Low levels of a power-law potential, bounded by tangent power laws

In the continuum in three dimensions, H = −∇² + V(r) (ħ = 1, mass ½), with V(r) = r. A level (n,ℓ) has n radial nodes and angular momentum ℓ. Bound (0,0), (0,1), (1,0), (0,2), (0,3), (2,0), (1,2), (2,1) and (1,3), with errors relative to each level's kinetic energy.

Bounds are rounded outwards (lower ones down, upper ones up). Errors and gaps come from the printed numbers.

Here V′ = 1 is positive, and V″ = 0. If V is a convex function of h(r), each tangent c + a h lies below V and bounds every level from below, by min–max. Concavity gives upper bounds. Any contact radius t is valid. The tables round the best t, and give the tangent's a and c, the level in the potential a h, and the bound that results. Errors are measured from the middle of the node count's intervals, in the last table.

For h = −1/r, rV″ + 2V′ = 2 is positive, so V is convex in h. Then a = t² and c = 2t. The Coulomb levels give E ≥ c − 0.25a²/N², with N = n + ℓ + 1. This is best where t³V′ = t³ equals 2N².
level | N | t | a | c | level of a h | lower | error
(0,0) | 1 | 1.26 | 1.5876 | 2.5200 | −0.6301 | 1.889 | 58%
(0,1) | 2 | 2 | 4.000 | 4.000 | −1.000 | 3.00 | 32%
(1,0) | 2 | 2 | 4.000 | 4.000 | −1.000 | 3.00 | 80%
(0,2) | 3 | 2.6 | 6.760 | 5.200 | −1.269 | 3.93 | 22%
(0,3) | 4 | 3.2 | 10.24 | 6.400 | −1.638 | 4.76 | 17%
(2,0) | 3 | 2.6 | 6.760 | 5.200 | −1.269 | 3.93 | 86%
(1,2) | 4 | 3.2 | 10.24 | 6.400 | −1.638 | 4.76 | 46%
(2,1) | 4 | 3.2 | 10.24 | 6.400 | −1.638 | 4.76 | 70%
(1,3) | 5 | 3.7 | 13.69 | 7.400 | −1.874 | 5.52 | 39%

For h = r², rV″ − V′ = −1 is negative, so V is concave in h. Then a = 0.5/t and c = 0.5t. The oscillator gives E ≤ c + M√a, with M = 4n + 2ℓ + 3. This is best where t³V′ = t³ equals 0.5M².
level | M | t | a | c | level of a h | upper | error
(0,0) | 3 | 1.65 | 0.30303 | 0.8250 | 1.6514 | 2.477 | 18%
(0,1) | 5 | 2.3 | 0.2174 | 1.150 | 2.331 | 3.49 | 11%
(1,0) | 7 | 2.9 | 0.17241 | 1.450 | 2.907 | 4.36 | 20%
(0,2) | 7 | 2.9 | 0.17241 | 1.450 | 2.907 | 4.36 | 7.9%
(0,3) | 9 | 3.4 | 0.14706 | 1.700 | 3.451 | 5.16 | 6.5%
(2,0) | 11 | 3.9 | 0.1282 | 1.950 | 3.939 | 5.89 | 20%
(1,2) | 11 | 3.9 | 0.1282 | 1.950 | 3.939 | 5.89 | 14%
(2,1) | 13 | 4.4 | 0.1136 | 2.200 | 4.382 | 6.59 | 18%
(1,3) | 13 | 4.4 | 0.1136 | 2.200 | 4.382 | 6.59 | 12%

For h = √r, rV″ + V′/2 = 0.5 is positive, so V is convex in h. Then a = 2√t and c = −t. By scaling, E ≥ c + ε a^(4/5), where ε is a node-count bound for −∇² + √r.
level | ε | t | a | c | level of a h | lower | error
(0,0) | 1.8333 | 1.5 | 2.44949 | −1.500000 | 3.753998 | 2.253 | 11%
(0,1) | 2.3004 | 2.2 | 2.9665 | −2.2000 | 5.4903 | 3.290 | 6.4%
(1,0) | 2.5506 | 2.6 | 3.225 | −2.600 | 6.508 | 3.90 | 14%
(0,2) | 2.6575 | 2.8 | 3.34664 | −2.8000 | 6.9849 | 4.184 | 4.5%
(0,3) | 2.9544 | 3.3 | 3.6332 | −3.3000 | 8.2928 | 4.992 | 3.5%
(2,0) | 3.0511 | 3.5 | 3.7417 | −3.500 | 8.768 | 5.26 | 14%
(1,2) | 3.1203 | 3.6 | 3.795 | −3.600 | 9.069 | 5.46 | 9.0%
(2,1) | 3.2858 | 4 | 4.000 | −4.000 | 9.961 | 5.96 | 12%
(1,3) | 3.3575 | 4.1 | 4.0497 | −4.100 | 10.279 | 6.17 | 7.7%

For h = r^(3/2), rV″ − V′/2 = −0.5 is negative, so V is concave in h. Then a = 2/(3√t) and c = t/3. By scaling, E ≤ c + ε a^(4/7), where ε is a node-count bound for −∇² + r^(3/2).
level | ε | t | a | c | level of a h | upper | error
(0,0) | 2.7081 | 1.61 | 0.52541 | 0.5367 | 1.8748 | 2.412 | 9.5%
(0,1) | 4.2509 | 2.3 | 0.43959 | 0.7667 | 2.6577 | 3.425 | 5.7%
(1,0) | 5.5857 | 2.8 | 0.3984 | 0.933 | 3.301 | 4.24 | 11%
(0,2) | 5.7052 | 2.9 | 0.39148 | 0.9667 | 3.3384 | 4.306 | 4.1%
(0,3) | 7.1001 | 3.4 | 0.36155 | 1.1333 | 3.9700 | 5.104 | 3.2%
(2,0) | 8.2269 | 3.8 | 0.3420 | 1.267 | 4.456 | 5.73 | 11%
(1,2) | 8.3108 | 3.8 | 0.3420 | 1.267 | 4.502 | 5.77 | 7.5%
(2,1) | 9.521 | 4.3 | 0.3215 | 1.433 | 4.978 | 6.42 | 10%
(1,3) | 9.6237 | 4.3 | 0.3215 | 1.433 | 5.032 | 6.47 | 6.5%

A validated node count gives the true levels. They are shown with the gap between the best bounds above and the uncertified kinetic energy and mean radius:
level | E between | envelope gap | ⟨T⟩ | ⟨r⟩
(0,0) | 2.3381 and 2.3382 | 20% | 0.779 | 1.56
(0,1) | 3.3612 and 3.3613 | 12% | 1.12 | 2.24
(1,0) | 4.087 and 4.088 | 25% | 1.36 | 2.73
(0,2) | 4.2481 and 4.2482 | 8.6% | 1.42 | 2.83
(0,3) | 5.0509 and 5.0510 | 6.7% | 1.68 | 3.37
(2,0) | 5.520 and 5.521 | 26% | 1.84 | 3.68
(1,2) | 5.629 and 5.630 | 16% | 1.88 | 3.75
(2,1) | 6.207 and 6.208 | 22% | 2.07 | 4.14
(1,3) | 6.332 and 6.333 | 14% | 2.11 | 4.22

Of the eight steps between these levels in order of energy, the envelopes prove (0,0) < (0,1), (0,1) < (1,0), (0,2) < (0,3), (0,3) < (2,0) and (1,2) < (2,1). Convexity in −1/r itself (Baumgartner–Grosse–Martin) puts (1,0) above (0,1), (1,2) above (0,3) and (2,1) above (1,2), in fact by 0.73, 0.58 and 0.58. Concavity in r² puts (1,0) below (0,2), (2,0) below (1,2) and (2,1) below (1,3), in fact by 0.16, 0.11 and 0.13.